Do the singlet and triplet cross? 6 electrons in 6 orbitals of nitrosomethane with its N–O bond stretched to 1.95 Å, and a second shape

Nitrosomethane (CH₃NO, SMILES CN=O), with its N–O bond stretched from 1.21 to 1.95 Å. Bond lengths in Å: C–H5 1.09. We keep 6 electrons in 6 atom-centred combinations of RHF/6-31G* orbitals, and freeze the other 18. They are 1 = sp(C→H5), 2 = s(H5), 3 = sp(N→O), 4 = p(O→N), 5 = pz(O), 6 = pz(N).
H = Σ h_pq E_pq + ½ Σ (pq|rs) (E_pq E_rs − δ_qr E_ps), where E_pq = a†_p↑ a_q↑ + a†_p↓ a_q↓. It is defined by these rounded integrals, in millihartree, with h_pq = h_qp and (pq|rs) = (qp|rs) = (rs|pq). Any others are small, and are set to zero.
h11 = −1944, h22 = −1637, h33 = −2437, h44 = −2356, h55 = −2275, h66 = −2178, h12 = −422, h13 = 51, h14 = −5, h16 = −85, h23 = −18, h24 = −7, h25 = 1, h26 = −4, h34 = −123, h35 = −1, h36 = −6, h45 = −2, h46 = −6, h56 = −18
(11|11) = 796, (11|22) = 495, (11|33) = 308, (11|44) = 180, (11|55) = 172, (11|66) = 324, (22|22) = 821, (22|33) = 229, (22|44) = 146, (22|55) = 142, (22|66) = 244, (33|33) = 798, (33|44) = 346, (33|55) = 309, (33|66) = 661, (44|44) = 817, (44|55) = 719, (44|66) = 277, (55|55) = 783, (55|66) = 256, (66|66) = 730
(12|12) = 15, (16|16) = 2, (34|34) = 7, (36|36) = 58, (45|45) = 41
(11|12) = 5, (11|13) = 4, (11|14) = 4, (11|15) = −2, (11|16) = −5, (11|23) = −3, (11|34) = 2, (11|56) = −2, (22|12) = 29, (22|14) = 3, (22|23) = −6, (22|24) = −3, (22|26) = −4, (22|36) = 4, (33|12) = −4, (33|14) = −2, (33|16) = −7, (33|23) = 2, (33|24) = 2, (33|34) = 3, (33|56) = −4, (44|12) = −2, (44|16) = −2, (44|23) = 3, (44|24) = −3, (44|34) = −19, (44|56) = −5, (55|12) = −2, (55|23) = 3, (55|24) = −2, (55|34) = −17, (55|56) = −7, (66|12) = −3, (66|16) = −7, (66|26) = 2, (66|34) = −5, (66|56) = −8
(34|56) = 2, (35|36) = 2, (36|45) = 4

H′ is for the same electrons at another shape. Nitrosomethane (CH₃NO, SMILES CN=O), with its N–O bond stretched from 1.21 to 2.35 Å. Its heavy atoms lie in the xy plane. Bond lengths in Å: C–H5 1.09. We keep 6 electrons in 6 localized RHF/6-31G* orbitals, and freeze the other 18. Filled in the mean field: 1 = σ(C–H5), 2 = p(N), 3 = pz(O). Empty: 4 = pz(N), 5 = p(O), 6 = σ*(C–H5).
H′ has the same form, plus the constant −680 for the change in the energy of the nuclei and frozen electrons:
h11 = −2244, h22 = −2133, h33 = −2077, h44 = −2086, h55 = −2102, h66 = −1345, h12 = 36, h13 = −3, h14 = −47, h15 = 10, h16 = −96, h23 = −1, h24 = 5, h25 = 23, h26 = −8, h34 = −5, h35 = 1, h36 = 1, h46 = −48
(11|11) = 677, (11|22) = 284, (11|33) = 143, (11|44) = 303, (11|55) = 154, (11|66) = 627, (22|22) = 640, (22|33) = 240, (22|44) = 607, (22|55) = 281, (22|66) = 276, (33|33) = 794, (33|44) = 216, (33|55) = 701, (33|66) = 142, (44|44) = 715, (44|55) = 253, (44|66) = 292, (55|55) = 765, (55|66) = 152, (66|66) = 632
(12|12) = 2, (14|14) = 19, (16|16) = 153, (23|23) = 2, (24|24) = 33, (25|25) = 37, (26|26) = 3, (34|34) = 2, (35|35) = 38, (45|45) = 3, (46|46) = 5
(11|12) = 4, (11|13) = −2, (11|14) = −59, (11|15) = 10, (11|24) = −4, (11|25) = 28, (11|26) = −13, (11|34) = 5, (11|46) = −3, (11|56) = −4, (22|12) = −7, (22|13) = 2, (22|14) = 46, (22|16) = 36, (22|25) = 83, (22|26) = 21, (22|34) = 11, (22|46) = −7, (22|56) = 7, (33|14) = 10, (33|15) = −10, (33|16) = 12, (33|25) = −84, (33|26) = 4, (33|34) = −25, (33|36) = −3, (33|46) = −2, (44|12) = −6, (44|13) = 2, (44|14) = 57, (44|16) = 39, (44|25) = 83, (44|26) = 19, (44|34) = 15, (44|46) = −8, (44|56) = 7, (55|14) = 14, (55|15) = −11, (55|16) = 14, (55|25) = −86, (55|26) = 5, (55|34) = −20, (55|36) = −3, (55|46) = −2, (66|12) = 4, (66|13) = −2, (66|14) = −54, (66|15) = 10, (66|16) = −16, (66|24) = −3, (66|25) = 27, (66|26) = −15, (66|34) = 5, (66|56) = −5
(12|14) = −2, (12|16) = −6, (12|24) = 5, (12|25) = −2, (14|15) = −2, (14|16) = 4, (14|25) = 8, (14|26) = 4, (14|56) = 2, (15|16) = −2, (15|25) = 2, (16|24) = 2, (16|25) = 5, (16|26) = 4, (16|46) = −25, (16|56) = 4, (23|35) = −7, (24|45) = 7, (24|46) = 2, (25|26) = 4, (25|34) = 6, (25|56) = 2, (35|45) = −2

Do the lowest singlet and triplet levels change places between the two shapes? Prove the answer. The answer is for these Hamiltonians, not the real molecule. The exact low levels and their states were computed first, by diagonalization. No proof relies on them, but they were used to pose the problem, and help to choose where to start, which bounds to try or keep and when to stop. A ket such as |uu2dd0⟩ is the normalized, spin-adapted configuration with those occupations n1, n2, …, where u and d are single electrons that raise and lower the running spin by ½ (Condon–Shortley phases, creators in orbital order). Numbers are shown rounded, so 0.00 need not be exactly zero, and bounds are rounded outwards. Any number whose inputs aren't all shown comes from unrounded values, and a list of the lowest or largest may stop within a tie.

Setting up
¹E₁ ≤ ¹E₂ ≤ … are the levels of H on the 175 singlet configurations of 6 electrons.
Measure energies from ⟨ududud|H|ududud⟩ = −8047.5. The mean field of |ududud⟩, F_pq = h_pq + Σ_r n_r [(pq|rr) − ½(pr|rq)], has F11 = −75.5, F22 = 22, F33 = −217.5, F44 = −303.5, F55 = −306, F66 = −81, F12 = −416, F13 = 53, F16 = −100, F23 = −17, F24 = −10, F34 = −151 and F56 = −37.5, with the rest at most 6 in size.
The lowest diagonal energies:
  ⟨uu2dd0|H|uu2dd0⟩ = F33 − F66 + ½(33|33) + ½(66|66) − (33|66) − 2(12|12) − 1.5(34|34) + ½(36|36) − ½(45|45) = −217.5 + 81 + ½·798 + ½·730 − 661 − 2·15 − 1.5·7 + ½·58 − ½·41 = −65.5 (pz(N) → sp(N→O))
  |uuddud⟩ at −44, |uududd⟩ at −16, |uuuddd⟩ at −5
³E₁ ≤ ³E₂ ≤ … are the levels of H on the 189 triplet configurations of 6 electrons.
The lowest diagonal energies:
  ⟨uuduud|H|uuduud⟩ = −2(12|12) + (5/9)(16|16) − (4/3)(34|34) − (5/18)(36|36) − ½(45|45) = −2·15 + (5/9)·2 − (4/3)·7 − (5/18)·58 − ½·41 = −74.8
  |uuuddu⟩ at −72, |uudduu⟩ at −44
¹E′₁ ≤ ¹E′₂ ≤ … are the levels of H′ on the 175 singlet configurations of 6 electrons. In the working for a level of H′, every H and integral refers to H′. The mean field of |2udud0⟩ in H′ has F11 = −693.5, F22 = −155, F33 = −258, F44 = −84.5, F55 = −215.5, F66 = 614, F12 = 29.5, F14 = −10, F25 = 76.5, F26 = 8.5, F34 = −8 and F46 = −73, with the rest at most 6 in size.
The lowest diagonal energies:
  |2udud0⟩ at −846.5
  ⟨22u0d0|H′|22u0d0⟩ = −846.5 + F22 − F44 + ½(22|22) + ½(44|44) − (22|44) − 1.5(23|23) + ½(24|24) + 1.5(35|35) − 1.5(45|45) = −846.5 − 155 + 84.5 + ½·640 + ½·715 − 607 − 1.5·2 + ½·33 + 1.5·38 − 1.5·3 = −780.5 (pz(N) → p(N))
  |222000⟩ at −769.5, |2u2d00⟩ at −749.5, |2uudd0⟩ at −746.5
³E′₁ ≤ ³E′₂ ≤ … are the levels of H′ on the 189 triplet configurations of 6 electrons.
The lowest diagonal energies:
  ⟨22u0u0|H′|22u0u0⟩ = −846.5 + F22 − F44 + ½(22|22) + ½(44|44) − (22|44) − 1.5(23|23) + ½(24|24) − ½(35|35) − 1.5(45|45) = −846.5 − 155 + 84.5 + ½·640 + ½·715 − 607 − 1.5·2 + ½·33 − ½·38 − 1.5·3 = −856.5
  |2uduu0⟩ at −852.5, |2uudu0⟩ at −844.5, |2u2u00⟩ at −815.5

Second-order estimates
A configuration with coupling r that lies Δ higher should lower a state by the gain √(Δ²/4 + r²) − Δ/2 ≈ r²/Δ. Summed gains steer the work but prove nothing:
  ¹E₁ from |ududud⟩: 0 − 513 for |20udud⟩ (r = −605, Δ = 201) − 407 for |02udud⟩ (r = −571.3, Δ = 396) − 295 for the rest = −1215
  ³E₁ from |ududuu⟩: 0 − 513 for |20uduu⟩ (r = −605, Δ = 201) − 406.7 for |02uduu⟩ (r = −571.34, Δ = 396) − 444.7 for the rest = −1364
  ¹E′₁ from |2udud0⟩: −846.5 − 31 for |22ud00⟩ (r = −128.7, Δ = 496) − 13.5 for |0udud2⟩ (r = 153, Δ = 1722) − 19 for the rest = −910
  ³E′₁ from |2uduu0⟩: −852.5 − 27 for |22uu00⟩ (r = 119, Δ = 498) − 23 for |2uudu0⟩ (r = 27, Δ = 8) − 27.7 for the rest = −930

So try to prove ³E₁ − ¹E₁ < 0, which takes an upper bound on ³E₁ and a lower bound on ¹E₁.

A trial state for ³E₁
Let ψ be the normalized lowest state in a trial space of selected configurations, with the mean μ (an upper bound), the residual r = (H − μ)ψ and the variance σ² = |r|². Select |ududuu⟩. Then μ = 0.0 and σ² = 800000. Each addition cancels its share of σ², but brings new residuals.
Candidates to add:
  |20uduu⟩ (s(H5) → sp(C→H5)): r = −605, Δ = 201, gain 513, share 46%
  |ud20uu⟩: r = −198, Δ = 540.5, gain 65, share 5%
  |uuuddu⟩: r = 0.47, Δ = −72, gain 72, share 0.00003%
  |uuduud⟩: r = −0.94, Δ = −75, gain 75, share 0.0001%
  |ud02uu⟩: r = −229, Δ = 368.5, gain 110, share 7%
  |02uduu⟩ (sp(C→H5) → s(H5)): r = −571.3, Δ = 396, gain 407, share 41%
This step's goal is to bring the upper bound on ³E₁ below −1312.1. Steps of up to six configurations were tried, but the best of each size falls short of that, so settle for a smaller one. Add all but |uuuddu⟩ and |uuduud⟩, the best four of these for μ. Then μ = −742.7 and σ² = 137000. Choosing by gain gives μ = −725.0, σ² = 130000.

To second order, ³E₁ ≈ −839. So try instead to prove ³E₁ − ¹E₁ > 0, which takes a lower bound on ³E₁ and an upper bound on ¹E₁.

A trial state for ¹E₁
Select |ududud⟩. Then μ = 0.0 and σ² = 811000.
Candidates to add:
  |20udud⟩: r = −605, Δ = 201, gain 513, share 45%
  |ud20ud⟩: r = −198, Δ = 540.5, gain 65, share 5%
  |ud02ud⟩: r = −229, Δ = 368.5, gain 110, share 6%
  |02udud⟩: r = −571.3, Δ = 396, gain 407, share 40%
This step's goal is to bring the upper bound on ¹E₁ below −1083.4. Steps of up to five configurations, from a longer list, were tried, but the best of each size falls short of that, so settle for a smaller one. Add |20udud⟩, |ud02ud⟩ and |02udud⟩, the best three of these for μ. Then μ = −724.997 and σ² = 140000.

To second order, ³E₁ ≈ −839 and ¹E₁ ≈ −831. So try instead to prove ³E₁ − ¹E₁ < 0, which takes an upper bound on ³E₁ and a lower bound on ¹E₁.

Improving the trial state for ³E₁
Candidates to add:
  |2020uu⟩ (s(H5) p(O→N) → sp(C→H5) sp(N→O)): r = −0.484·195 − 0.117·608 = −166, Δ = 1529, gain 18, share 20%
  |2002uu⟩ (s(H5) sp(N→O) → sp(C→H5) p(O→N)): r = −0.484·226 − 0.157·602 = −204, Δ = 1267, gain 32, share 30%
  |u0udu2⟩: r = −0.48·92 − 0.76·1.2 = −45, Δ = 1152, gain 1.8, share 1.5%
  |0220uu⟩ (sp(C→H5) p(O→N) → s(H5) sp(N→O)): r = −0.377·201 − 0.117·574 = −143, Δ = 1634, gain 12, share 15%
  |0202uu⟩ (sp(C→H5) sp(N→O) → s(H5) p(O→N)): r = −0.157·569 − 0.38·232 = −177, Δ = 1552, gain 20, share 23%
  |0uudu2⟩: r = −0.76·62 − 0.38·5.2 = −49, Δ = 1158, gain 2.1, share 2%
This step's goal is to bring the upper bound on ³E₁ below −836.5. Steps of fewer configurations were tried first, but the best of each size falls short of that. Add all but |u0udu2⟩ and |0uudu2⟩, the best four of these for μ. Then μ = −851.3 and σ² = 16700.

A lower bound on ¹E₁
Gershgorin's theorem, with positive weights w, comes from a square (w_g c_f ± w_f c_g)² in the amplitudes of each two coupled configurations. Outside a chosen model space, it puts H above the diagonal matrix G_f = H_ff − R_f/w_f, with R_f = Σ |H_fg| w_g over the others outside. If the model space has m configurations, then by min-max level m + 1 is at least the lowest row G_f.
Take an empty model space. Equal weights give:
  |uu2dd0⟩: −65.5 − (154 to |uud2d0⟩ + 87.5 to |0u2dud⟩ + 58 to |uu0dd2⟩ + 215 to 20 others) = −580
  |uuddud⟩: −44 − (67.4 to |2u0dud⟩ + 62.5 to |0u2dud⟩ + 62 to |0udud2⟩ + 405 to 31 others) = −641
  |ududud⟩: 0 − (605.3 to |20udud⟩ + 571.34 to |02udud⟩ + 229.1 to |ud02ud⟩ + 746.44 to 39 others) = −2152.2
  |ud2020⟩: 71.5 − (606.7 to |202020⟩ + 573 to |022020⟩ + 215 to |udud20⟩ + 364 to 15 others) = −1687
The other 171 rows are at least −1682. So ¹E₁ ≥ −2153. No weights can lift every row above a configuration's second-order energy, the lowest root of t = H_ff − Σ H_fg²/(H_gg − t), since each neighbour g needs w_g ≥ |H_fg| w_f/(H_gg − t). The lowest root, for |ududud⟩, is t = 0 − 605²/(201 − t) − 571²/(396 − t) − 229²/(368.5 − t) − … = −763. To reach a target t, start at w = 1 and keep raising each weight to the first whole number above R_f/(H_ff − t).
Try the target t = −851. 26 rows fall short, the worst needing 2152/851 = 2.5 for |ududud⟩, 1696/897.5 = 1.9 for |ud2ud0⟩ and 1758/922.5 = 1.9 for |ud2020⟩. The weights run away, as none can beat −946 (computed), the lowest level outside the model space if every coupling is made negative.

Now ³E₁ − ¹E₁ ≤ −851.3 + 2153 = 1301.7. To second order ³E₁ ≈ −864 and ¹E₁ ≈ −831, which are 13 and 1322 from their bounds.

A lower bound on ¹E₂
Bounds on ¹E₂, ¹E₃, ¹E₄ and ¹E₅ were sought with four model spaces from a greedy search, and the one below was picked for a wide gap, favouring fewer states to follow.
Take |ududud⟩ as the model space. Equal weights give:
  |uu2dd0⟩: −65.5 − (154 to |uud2d0⟩ + 87.5 to |0u2dud⟩ + 58 to |uu0dd2⟩ + 215 to 20 others) = −580
  |uuddud⟩: −44 − (67.4 to |2u0dud⟩ + 62.5 to |0u2dud⟩ + 62 to |0udud2⟩ + 405 to 31 others) = −641
  |ud2ud0⟩: 46.5 − (606.7 to |202ud0⟩ + 572.8 to |022ud0⟩ + 154 to |udu2d0⟩ + 361.3 to 23 others) = −1648
  |ud2020⟩: 71.5 − (606.7 to |202020⟩ + 573 to |022020⟩ + 215 to |udud20⟩ + 364 to 15 others) = −1687
The other 170 rows are at least −1630. So ¹E₂ ≥ −1687. The lowest root, for |ud2ud0⟩, is t = 46.5 − 607²/(247.5 − t) − 573²/(442.5 − t) − 154²/(263.5 − t) − … = −683. The true limit for weights is −844 (computed).
Take the target t = −850, which bisection finds to be the highest multiple of 10 that weights of up to 200 reach. 22 rows fall short, the worst needing 1695/896.5 = 1.9 for |ud2ud0⟩, 1758/921.5 = 1.9 for |ud2020⟩ and 1905/1125.5 = 1.7 for |udud20⟩. The weights settle at 195 for |ud2020⟩; 135 for |202020⟩; 133 for |udud20⟩; 101 for |022020⟩; 96 for |20ud20⟩; 67 for |02ud20⟩; 60 for |ud2ud0⟩; 2 to 50 for 146 more; 1 elsewhere. For example:
  |ud2020⟩: 71.5 − (607·135 to |202020⟩ + 573·101 to |022020⟩ + 39852 to 16 others)/195 = −850
  |202020⟩: 268.5 − (607·195 to |ud2020⟩ + 212·96 to |20ud20⟩ + 12319 to 13 others)/135 = −850
So ¹E₂ ≥ −850. If the first level is E and the second is at least β > μ, then ⟨(H − E)(H − β)⟩ ≥ 0 gives Temple's bound E ≥ μ − σ²/(β − μ), whose last term is the loss. With β = −850, which isn't above μ, there's no bound yet.

Improving the trial state for ¹E₁
Candidates to add:
  |2020ud⟩: r = −0.49·195 = −96, Δ = 1511, gain 6.1, share 7%
  |2002ud⟩: r = −0.493·226 − 0.16·602 = −208, Δ = 1249, gain 34, share 31%
  |ud20ud⟩ (p(O→N) → sp(N→O)): r = −0.764·198 + 0.16·7 = −150, Δ = 1265, gain 18, share 16%
  |uduudd⟩: r = −0.764·85.7 = −65.5, Δ = 810, gain 5.3, share 3%
  |0220ud⟩: r = −0.383·201 = −77, Δ = 1616, gain 3.7, share 4%
  |0202ud⟩: r = −0.16·569 − 0.383·232 = −180, Δ = 1534, gain 21, share 23%
  |0uudd2⟩: r = 0.76·62 + 0.38·5.2 = 49, Δ = 1113, gain 2.2, share 2%
This step's goal is to lift the lower bound on ¹E₁ above −816.3. Steps of up to six configurations were tried, but the best of each size falls short of that, so settle for a smaller one. Add all but |uduudd⟩ and |0uudd2⟩, the best five of these for the lower bound. Then μ = −851.3 and σ² = 25700. With β = −850, ¹E₁ ≥ −851.3145 − 25685/1.3145 = −20400. Choosing by gain gives μ = −839.8, σ² = 52300, no bound.

To second order, ³E₁ ≈ −864 and ¹E₁ ≈ −871. So try instead to prove ³E₁ − ¹E₁ > 0, which takes a lower bound on ³E₁ and an upper bound on ¹E₁.

Improving the trial state for ¹E₁
The largest |r| are 58 on |uduudd⟩, 44 on |0uudd2⟩ and 42 on |u0udd2⟩. Totals above each cut:
  above 30: nine configurations, gain 13, share 59%
  above 20: 20 configurations, gain 17, share 83%
  above 10: 35 configurations, gain 20, share 98%
  above 5: 44 configurations, gain 20, share 99.6%
This step's goal is to bring the upper bound on ¹E₁ below −869. Of the cuts on |r| that were tried (50 and 10), take the highest that meets the goal. Add all above 50, and then any whose new residuals are above it, which takes the trial space from nine to 14 configurations. Then μ = −879.6 and σ² = 16200. So ¹E₁ ≥ −879.59 − 16240/29.6 = −1429.

A lower bound on ³E₁
Take an empty model space. Equal weights give:
  |uuduud⟩: −75 − (132 to |uu02ud⟩ + 114 to |uu20ud⟩ + 101 to |0uduu2⟩ + 546 to 45 others) = −968
  |uuuddu⟩: −72 − (187 to |uu02du⟩ + 162 to |uu20du⟩ + 39 to |0uudu2⟩ + 303 to 37 others) = −763
  |ud2uu0⟩: −35.5 − (606.7 to |202uu0⟩ + 573 to |022uu0⟩ + 154 to |udu2u0⟩ + 371 to 24 others) = −1740
  |ududuu⟩: 0 − (605.3 to |20uduu⟩ + 571.3 to |02uduu⟩ + 229 to |ud02uu⟩ + 608 to 38 others) = −2014
The other 185 rows are at least −1707. So ³E₁ ≥ −2014. The lowest root, for |ud2uu0⟩, is t = −35.5 − 607²/(165.5 − t) − 573²/(360.5 − t) − 154²/(263.5 − t) − … = −764.
Try the target t = −879. 19 rows fall short, the worst needing 1704/843.5 = 2.0 for |ud2uu0⟩, 2014/879 = 2.3 for |ududuu⟩ and 1720/893 = 1.9 for |uduuud⟩. The weights run away, as none can beat −922 (computed).

Now ³E₁ − ¹E₁ ≥ −2014 + 879.5 = −1134.5. To second order ³E₁ ≈ −864 and ¹E₁ ≈ −890.7, which are 1150 and 11 from their bounds.

A lower bound on ³E₃
Bounds on ³E₂, ³E₃, ³E₄ and ³E₅ were sought with four model spaces from a greedy search, and the one below was picked for a wide gap, favouring fewer states to follow.
Take |ududuu⟩ and |ud2uu0⟩ as the model space. Equal weights give:
  |uuduud⟩: −75 − (132 to |uu02ud⟩ + 114 to |uu20ud⟩ + 101 to |0uduu2⟩ + 545 to 44 others) = −967
  |uuuddu⟩: −72 − (187 to |uu02du⟩ + 161.7 to |uu20du⟩ + 39 to |0uudu2⟩ + 302.7 to 36 others) = −762
  |uduuud⟩: 13.8 − (605.3 to |20uuud⟩ + 571.3 to |02uuud⟩ + 58.3 to |0uduu2⟩ + 435.4 to 33 others) = −1656.5
  |udu02u⟩: 59.5 − (605 to |20u02u⟩ + 571.3 to |02u02u⟩ + 160 to |ud0u2u⟩ + 360 to 24 others) = −1637
The other 183 rows are at least −1610. So ³E₃ ≥ −1657. The lowest root, for |uduudu⟩, is t = 8 − 605²/(209 − t) − 571²/(404 − t) − 67²/(432 − t) − … = −703. The true limit for weights is −785 (computed).
Take the target t = −795, which bisection finds to be the highest multiple of 5 that weights of up to 200 reach. 22 rows fall short, the worst needing 1609/803 = 2.0 for |uduudu⟩, 1670/809 = 2.1 for |uduuud⟩ and 1697/854.5 = 2.0 for |udu02u⟩. The weights settle at 114 for |uduuud⟩; 107 for |uduudu⟩; 90 for |udu02u⟩; 78 for |20uuud⟩; 73 for |20uudu⟩; 62 for |udu20u⟩ and |20u02u⟩; 2 to 60 for 167 more; 1 elsewhere. For example:
  |uduudu⟩: 7.7 − (605·73 to |20uudu⟩ + 571·56 to |02uudu⟩ + 9491 to 41 others)/107 = −793
  |uduuud⟩: 14 − (605·78 to |20uuud⟩ + 571·60 to |02uuud⟩ + 10495 to 34 others)/114 = −793
So ³E₃ ≥ −795.

Trial states for ³E₁
The eigenvalues θ₁ ≤ θ₂ ≤ … of H in a trial space of selected configurations (Ritz values) bound the levels from above. Their unit vectors φ_k, with the largest coefficient positive, have residuals r_k = (H − θ_k)φ_k outside that space. Select |ududuu⟩, |ud2uu0⟩, |20uduu⟩, |ud20uu⟩, |ud02uu⟩, |02uduu⟩, |2020uu⟩, |2002uu⟩, |0220uu⟩ and |0202uu⟩, and follow two states. Then θ = (−851.3, −269.6) and |r|² = (16700, 12500). Here φ₁ = 0.68|ududuu⟩ + 0.45|20uduu⟩ + 0.35|02uduu⟩ + 0.29|ud02uu⟩ + …; φ₂ = 0.65|ud02uu⟩ + 0.46|2002uu⟩ − 0.36|ud20uu⟩ + 0.31|0202uu⟩ + …. Lehmann's bound is Temple's for m states at once. If level m + 1 is at least β > θ_m, then levels 1 to m are at least the eigenvalues, in order, of the matrix L_kl = θ_k δ_kl − r_k·r_l/√((β − θ_k)(β − θ_l)). With β = −795, which isn't above θ₂, there's no bound yet.
The largest |r| are 47 on |u002u2⟩, 46 on |0u02u2⟩ and 44 on |0uudu2⟩. Totals above each cut:
  above 30: nine configurations, gain 7.9, 7.5, share 61%, 51%
  above 20: 24 configurations, gain 12, 13, share 95%, 96%
  above 5: 32 configurations, gain 13, 14, share 99.6%, 99.5%
  above 1: 50 configurations, gain 13, 14, share 99.97%, 99.95%
Here the gains are second-order estimates, and the shares are parts of |r|², for each state in turn. This step's goal is to lift the lower bound on ³E₁ above −850.7. Of the cuts on |r| that were tried (30, 20, 10, 5, 3, 2, 1 and 0.5), none meets the goal, so take the one that adds most. Add all above 0.5, and then any whose new residuals are above it, which takes the trial space from 10 to 182 configurations. Then θ = (−884.8685, −841.1462) and |r|² = (0.189, 0.132). With β = −795, L11 = −884.868494 − 0.1892/89.9 = −884.870599, L22 = −841.14617 − 0.1315/46.1 = −841.14902 and L12 = 0.127/√(89.9·46.1) = 0.0020. Its eigenvalues give ³E₁ ≥ −884.8706 and ³E₂ ≥ −841.1491.

Now ³E₁ − ¹E₁ ≥ −884.8706 + 879.5 = −5.3706. To second order ³E₁ ≈ −884.87 and ¹E₁ ≈ −890.7, which are 0.00 and 11 from their bounds.

Improving the trial state for ¹E₁
The largest |r| are 45 on |2uudd0⟩, 37 on |2u0dud⟩ and 34 on |udud20⟩. Add all above 30, and then any whose new residuals are above it, which takes the trial space from 14 to 26 configurations. Then μ = −893.0 and σ² = 9670. So ¹E₁ ≥ −893.0 − 9670/43.0 = −1118.

Hence ³E₁ − ¹E₁ ≥ −884.8706 + 893 = 8.1294, which is above 0. At the first shape the singlet is lower.

So try to prove ³E′₁ − ¹E′₁ < 0, which takes an upper bound on ³E′₁ and a lower bound on ¹E′₁.

A trial state for ³E′₁
Select |2uduu0⟩. Then μ = −852.5 and σ² = 45500.
Candidates to add:
  |22uu00⟩ (p(O) → p(N)): r = 119, Δ = 498, gain 27, share 31%
  |2uudu0⟩: r = 27, Δ = 8, gain 23, share 2%
  |2ud0uu⟩ (pz(N) → σ*): r = 69, Δ = 768, gain 6.1, share 10%
  |0uduu2⟩ (σ² → σ*²): r = 153, Δ = 1722, gain 13, share 51%
This step's goal is to bring the upper bound on ³E′₁ below −923.1. Steps of up to five configurations, from a longer list, were tried, but the best of each size falls short of that, so settle for a smaller one. Add |22uu00⟩, |2ud0uu⟩ and |0uduu2⟩, the best three of these for μ. Then μ = −897.5 and σ² = 7660. Choosing by gain gives μ = −896.1, σ² = 13700.
The largest |r| are 42 on |02uu02⟩, 40 on |2uuud0⟩ and 29 on |uud0u2⟩. Totals above each cut:
  above 30: two configurations, gain 16, share 45%
  above 20: five configurations, gain 18, share 72%
  above 10: 11 configurations, gain 24, share 93%
  above 5: 19 configurations, gain 24, share 97%
This step's goal is to bring the upper bound on ³E′₁ below −918.1. Of the cuts on |r| that were tried (30 and 10), take the highest that meets the goal. Add all above 30, and then any whose new residuals are above it, which takes the trial space from four to nine configurations. Then μ = −933.1 and σ² = 4400.

A lower bound on ¹E′₁
Take an empty model space. Equal weights give:
  |2udud0⟩: −846.5 − (153 to |0udud2⟩ + 128.7 to |22ud00⟩ + 69 to |2ud0ud⟩ + 296.2 to 56 others) = −1493.4
  |22u0d0⟩: −780.5 − (153 to |02u0d2⟩ + 33 to |20u2d0⟩ + 19 to |02u2d0⟩ + 127.2 to 38 others) = −1113
  |2uudd0⟩: −746.5 − (188.6 to |22ud00⟩ + 153 to |0uudd2⟩ + 69 to |2uu0dd⟩ + 318 to 52 others) = −1475
The other 172 rows are at least −1351. So ¹E′₁ ≥ −1494. The lowest root, for |2udud0⟩, is t = −846.5 − 129²/(−350.5 − t) − 153²/(875.5 − t) − 69²/(−84.5 − t) − … = −905.
Try the target t = −933. 22 rows fall short, the worst needing 647/86.5 = 7.5 for |2udud0⟩, 387/163.5 = 2.4 for |222000⟩ and 728/186.5 = 3.9 for |2uudd0⟩. The weights run away, as none can beat −962 (computed).

Now ³E′₁ − ¹E′₁ ≤ −933.1 + 1494 = 560.9. To second order ³E′₁ ≈ −941 and ¹E′₁ ≈ −910, which are 8 and 584 from their bounds.

A lower bound on ¹E′₂
Bounds on ¹E′₂, ¹E′₃, ¹E′₄ and ¹E′₅ were sought with four model spaces from a greedy search, and the one below was picked for a wide gap, favouring fewer states to follow.
Take |2udud0⟩ as the model space. Equal weights give:
  |22u0d0⟩: −780.5 − (153 to |02u0d2⟩ + 33 to |20u2d0⟩ + 19 to |02u2d0⟩ + 126.5 to 37 others) = −1112
  |222000⟩: −769.5 − (153 to |022002⟩ + 38 to |220020⟩ + 37 to |202020⟩ + 153.4 to 25 others) = −1151
  |2uudd0⟩: −746.5 − (188.6 to |22ud00⟩ + 153 to |0uudd2⟩ + 69 to |2uu0dd⟩ + 290.1 to 51 others) = −1447.2
  |2u02d0⟩: −85.5 − (454 to |220200⟩ + 215 to |200220⟩ + 153 to |0u02d2⟩ + 432 to 32 others) = −1339.5
The other 170 rows are at least −1324. So ¹E′₂ ≥ −1448. The lowest root, for |2uudd0⟩, is t = −746.5 − 189²/(−350.5 − t) − 153²/(975.5 − t) − 69²/(−10.5 − t) − … = −844. The true limit for weights is −867 (computed).
Take the target t = −890, which bisection finds to be the highest multiple of 10 that weights of up to 40 reach. 24 rows fall short, the worst needing 332/109.5 = 3.0 for |22u0d0⟩, 381/120.5 = 3.2 for |222000⟩ and 701/143.5 = 4.9 for |2uudd0⟩. The weights settle at 38 for |2uudd0⟩; 17 for |22ud00⟩; 14 for |222000⟩; 11 for |200220⟩; 9 for |22u0d0⟩; 8 for |220020⟩; 2 to 7 for 72 more; 1 elsewhere. For example:
  |2uudd0⟩: −746.5 − (189·17 to |22ud00⟩ + 153·4 to |0uudd2⟩ + 1604 to 52 others)/38 = −889
  |22ud00⟩: −350.5 − (189·38 to |2uudd0⟩ + 153·2 to |02ud02⟩ + 1520 to 35 others)/17 = −880
So ¹E′₂ ≥ −890.

A trial state for ¹E′₁
Select |2udud0⟩. Then μ = −846.5 and σ² = 48700. With β = −890, which isn't above μ, there's no bound yet.
Candidates to add:
  |22ud00⟩: r = −128.7, Δ = 496, gain 31, share 34%
  |2uudd0⟩: r = 27.7, Δ = 100, gain 7.2, share 2%
  |2ud0ud⟩: r = −69, Δ = 762, gain 6.2, share 10%
  |0udud2⟩: r = 153, Δ = 1722, gain 13, share 48%
This step's goal is to lift the lower bound on ¹E′₁ above −909.7. Steps of up to four configurations were tried, but the best of each size falls short of that, so settle for a smaller one. Add |22ud00⟩ and |2uudd0⟩, the best two of these for the lower bound. Then μ = −920.1 and σ² = 33100. With β = −890, ¹E′₁ ≥ −920.08 − 33150/30.1 = −2030. Choosing by gain gives μ = −890.43, σ² = 15860, ¹E′₁ ≥ −37800.

To second order, ³E′₁ ≈ −941 and ¹E′₁ ≈ −946. So try instead to prove ³E′₁ − ¹E′₁ > 0, which takes a lower bound on ³E′₁ and an upper bound on ¹E′₁.

Improving the trial state for ¹E′₁
The largest |r| are 121 on |0udud2⟩, 77 on |0uudd2⟩ and 55 on |2ud0ud⟩. Totals above each cut:
  above 30: six configurations, gain 20, share 88%
  above 20: 10 configurations, gain 24, share 95%
  above 10: 14 configurations, gain 25, share 98%
  above 5: 22 configurations, gain 26, share 99.5%
This step's goal is to bring the upper bound on ¹E′₁ below −944.6. Of the cuts on |r| that were tried (100, 50, 30, 20 and 10), take the highest that meets the goal. Add all above 20, which takes the trial space from three to 13 configurations. Then μ = −945.4 and σ² = 2620. So ¹E′₁ ≥ −945.38 − 2620/55.4 = −993.

A lower bound on ³E′₁
Take an empty model space. Equal weights give:
  |22u0u0⟩: −856.5 − (153 to |02u0u2⟩ + 33 to |20u2u0⟩ + 19 to |02u2u0⟩ + 140.4 to 44 others) = −1202
  |2uduu0⟩: −852.5 − (153 to |0uduu2⟩ + 118.8 to |22uu00⟩ + 69 to |2ud0uu⟩ + 259 to 60 others) = −1452
  |2uuud0⟩: −807.5 − (186 to |22uu00⟩ + 153 to |0uuud2⟩ + 65 to |2uu0du⟩ + 268.4 to 54 others) = −1480
The other 186 rows are at least −1449. So ³E′₁ ≥ −1480. The lowest root, for |22uu00⟩, is t = −354.5 − 186²/(−807.5 − t) − 119²/(−852.5 − t) − 57²/(−844.5 − t) − … = −922.
Try the target t = −945. 20 rows fall short, the worst needing 600/92.5 = 6.5 for |2uduu0⟩, 592/100.5 = 5.9 for |2uudu0⟩ and 672/137.5 = 4.9 for |2uuud0⟩. The weights run away, as none can beat −986 (computed).

Now ³E′₁ − ¹E′₁ ≥ −1480 + 945.3 = −534.7. To second order ³E′₁ ≈ −941 and ¹E′₁ ≈ −948, which are 539 and 3 from their bounds.

A lower bound on ³E′₂
Bounds on ³E′₂, ³E′₃, ³E′₄ and ³E′₅ were sought with six model spaces from a greedy search, and the one below was picked for a wide gap, favouring fewer states to follow.
Take |2uduu0⟩, |2uuud0⟩, |22u0u0⟩, |2uudu0⟩ and |2u2u00⟩ as the model space.
Take the target t = −880, the best for the fold below of ten that were tried, each raised by bisection as far as limited weights allow. 19 rows fall short, the worst needing 577/149.5 = 3.9 for |2u0u20⟩, 692/164.5 = 4.2 for |20u2u0⟩ and 1100/769 = 1.4 for |uduuud⟩. The weights settle at 8 for |20u2u0⟩; 7 for |2u0u20⟩; 2 to 3 for 32 more; 1 elsewhere. For example:
  |2u0u20⟩: −730.5 − (159·3 to |220uu0⟩ + 153 to |0u0u22⟩ + 368 to 32 others)/7 = −873
  |20u2u0⟩: −715.5 − (161·3 to |2uu200⟩ + 81·2 to |20uuud⟩ + 644 to 43 others)/8 = −877
Let i and j run over a model space, and on the span of the other configurations let H be at least a diagonal matrix with entries b_f > e. Completing the square in their amplitudes folds them into the effective Hamiltonian M_ij = H_ij − Σ_f H_if H_fj/(b_f − e) (Löwdin's partitioning). As H − e has no more negative eigenvalues than M − e, and M falls as e rises, level k is at least the lesser of e and M's k-th eigenvalue.
Fold into |2uduu0⟩, |2uuud0⟩, |22u0u0⟩, |2uudu0⟩ and |2u2u00⟩, with b_f = G_f and e = −920. This e is a round value near the best one, which was found numerically. The largest terms:
  |22uu00⟩: couplings 119, 186, 2, 57, 1; H_ff = −354.5, b_f − e = 142
  |2u0u20⟩: couplings 0.71, −1.2, 6, −0.41, 38; H_ff = −730.5, b_f − e = 47
  |20u2u0⟩: couplings 0.71, 0, 33, 1.2, 6; H_ff = −715.5, b_f − e = 43
  |0uuud2⟩: couplings 0, 153, 0, 0, 0; H_ff = 914.5, b_f − e = 1117
  |0uudu2⟩: couplings 0, 0, 0, 153, 0; H_ff = 877.5, b_f − e = 1091
  |0uduu2⟩: couplings 153, 0, 0, 0, 0; H_ff = 869.5, b_f − e = 1059
Then:
  M11 = −852.5 − 119²/142 − 153²/1059 − 69²/262 − … = −1002
  M22 = −807.5 − 186²/142 − 153²/1117 − 24²/41 − … = −1109
  M33 = −856.5 − 33²/43 − 153²/1256 − 7²/47 − … = −906
  M44 = −844.5 − 57²/142 − 153²/1091 − 65²/323 − … = −918
  M12 = −1 − 119·186/142 + 1.6·24/41 − 11·9.2/139 + … = −157
M's lower triangle:
  |2uduu0⟩: −1002.2
  |2uuud0⟩: −157.3, −1108.8
  |22u0u0⟩: −2, −2, −906
  |2uudu0⟩: −16.8, −41.2, −1, −918
  |2u2u00⟩: −1, −1, −7.8, −1, −884
Its eigenvalues are −1228, −916, −908, −885 and −881. So ³E′₂ ≥ −920. With β = −920, ³E′₁ ≥ −933.1 − 4400/13.1 = −1269.

Now ³E′₁ − ¹E′₁ ≥ −1269 + 945.3 = −323.7. To second order ³E′₁ ≈ −941 and ¹E′₁ ≈ −948, which are 328 and 3 from their bounds.

Improving the trial state for ³E′₁
The largest |r| are 26 on |20uu20⟩, 22 on |uuu0d2⟩ and 21 on |uud0u2⟩. This step's goal is to lift the lower bound on ³E′₁ above −937.3. Of the cuts on |r| that were tried (20, 10, 5, 3, 2, 1, 0.5 and 0.3), none meets the goal, so take the one that adds most. Add all above 0.3, and then any whose new residuals are above it, which takes the trial space from nine to 131 configurations. Then μ = −944.5393 and σ² = 0.939. So ³E′₁ ≥ −944.53929 − 0.939/24.54 = −944.5776.

Hence ³E′₁ − ¹E′₁ ≥ −944.5776 + 945.3 = 0.7224, which is above 0. At the second shape the singlet is lower. So their order is the same at both shapes, which proves nothing in between.